Rydberg blockade on a king's graph with vacancies (17 atoms), at detuning Δ = 3

17 atoms sit on a square grid of spacing 1 (dots are empty):
  1  2  3  4  5  .
  6  7  .  8  9 10
  . 11  . 12  . 13
 14 15  .  . 16 17
A radius of 1.6 blockades 31 pairs. No such pair may be doubly excited. In units of half the Rabi frequency, H = −Σ σˣᵢ − Δk on the allowed configurations, where k counts excited atoms and Δ = 3. Bound the lowest energy E₀.

Bounds, including those on Hψ/ψ, ⟨k⟩ and the cliques' levels, are rounded outwards (lower ones down, upper ones up). Widths come from the printed bounds.

Keeping the blockade only inside the cliques {1,2,6,7}, {3,4,8}, {5,9,10}, {11,14,15}, {12}, {13,16,17} enlarges the space, which can only lower the energy. Each clique is then a superatom whose drive grows as √size, with lowest level −(3 + √(9 + 4×4))/2 = −4, −(3 + √(9 + 4×3))/2 > −3.792 and −(3 + √(9 + 4×1))/2 > −3.303, so E₀ ≥ −4 − 4×3.792 − 3.303 = −22.471.

Off-diagonal elements are ≤ 0, so E₀ ≥ min Hψ/ψ for any ψ > 0 (Barta). The N(k) configurations with k excitations leave at most F(k) atoms free to be excited. Take ψ = 1.1ᵏ. Then Hψ/ψ (last column) is lowest for an excited set that leaves the most free:
k | N | such a set | its free atoms | F | −k/1.1 − 3k − 1.1F ≥
0 | 1 | {} | {1…17} | 17 | −18.7
1 | 17 | {14} | {1…10,12,13,16,17} | 14 | −19.31
2 | 105 | {10,17} | {1,2,3,4,6,7,8,11,12,14,15} | 11 | −19.92
3 | 291 | {10,12,17} | {1,2,3,4,6,7,11,14,15} | 9 | −21.63
4 | 364 | {4,10,12,17} | {1,2,6,7,11,14,15} | 7 | −23.34
5 | 177 | {4,10,12,14,17} | {1,2,6,7} | 4 | −23.95
6 | 25 | {1,3,5,11,12,13} | {} | 0 | −23.46
So this ψ gives E₀ ≥ −23.95. From above, ψ = 2.8ᵏ weights the rows by N×7.84ᵏ, mostly k = 3 (1.1%), k = 4 (10.9%), k = 5 (41.7%) and k = 6 (46.2%). The unrounded weights give ⟨k⟩ ≥ 5.3285, so E₀ ≤ −(3 + 2/2.8)⟨k⟩ ≤ −19.79.

Now let ψ be any function of k. Barta gives E₀ ≥ −23.48 if every ratio r(k) = ψ(k+1)/ψ(k) has F(k)r(k) ≤ 23.48 − 3k − k/r(k−1). Rounding each down:
  r(0) = 23.48/17 → 1.381
  r(1) = (23.48 − 3 − 1/1.381)/14 → 1.411
  r(2) = (23.48 − 6 − 2/1.411)/11 → 1.46
  r(3) = (23.48 − 9 − 3/1.46)/9 → 1.38
  r(4) = (23.48 − 12 − 4/1.38)/7 → 1.225
  r(5) = (23.48 − 15 − 5/1.225)/4 → 1.099
and finally 23.48 − 18 − 6/1.099 ≈ 0.020 ≥ 0. This is a tridiagonal eigenproblem with squared off-diagonals (k+1)F(k) = 17, 28, 33, 36, 35, 24. Rayleigh's upper bound replaces F(k) by its mean (k+1)N(k+1)/N(k), giving 17, 2²×105/17 ≈ 24.7, 3²×291/105 ≈ 24.9, 4²×364/291 ≈ 20.0, 5²×177/364 ≈ 12.2, 6²×25/177 ≈ 5.08.

Barta's and Rayleigh's bounds, each optimized separately, with parameters counted after symmetry and widths relative to the 3.0091 that driving provably gains below −18:
  ψ(k), from the two tridiagonal eigenvalues (6 parameters): [−23.4707, −19.8757], 119%
  a factor per excited atom (16 parameters): [−21.9278, −20.9364], 33%
  × a function of k (21 parameters): [−21.8120, −20.9374], 29%
  × a factor per free atom (34 parameters, 0.4 s): [−21.1704, −20.9970], 5.8%
  × pair factors at distance 2 in the blockade graph (53 parameters, 0.7 s): [−21.1482, −20.9986], 5.0%
  eigenvector (all 980 configurations): [−21.0092, −21.0091]

Eigenvectors also give E₀ ≥ −19.71 at Δ = 2.75 and −22.3303 at 3.25. By concavity in Δ, the ground state's ⟨k⟩ lies between 4(21.0091 − 19.71) = 5.1964 and 4(22.3303 − 21.0091) = 5.2848. So a measurement finds one of the 25 maximum independent sets with probability ≥ ⟨k⟩ − 5 ≥ 0.1964 (numerically 0.45).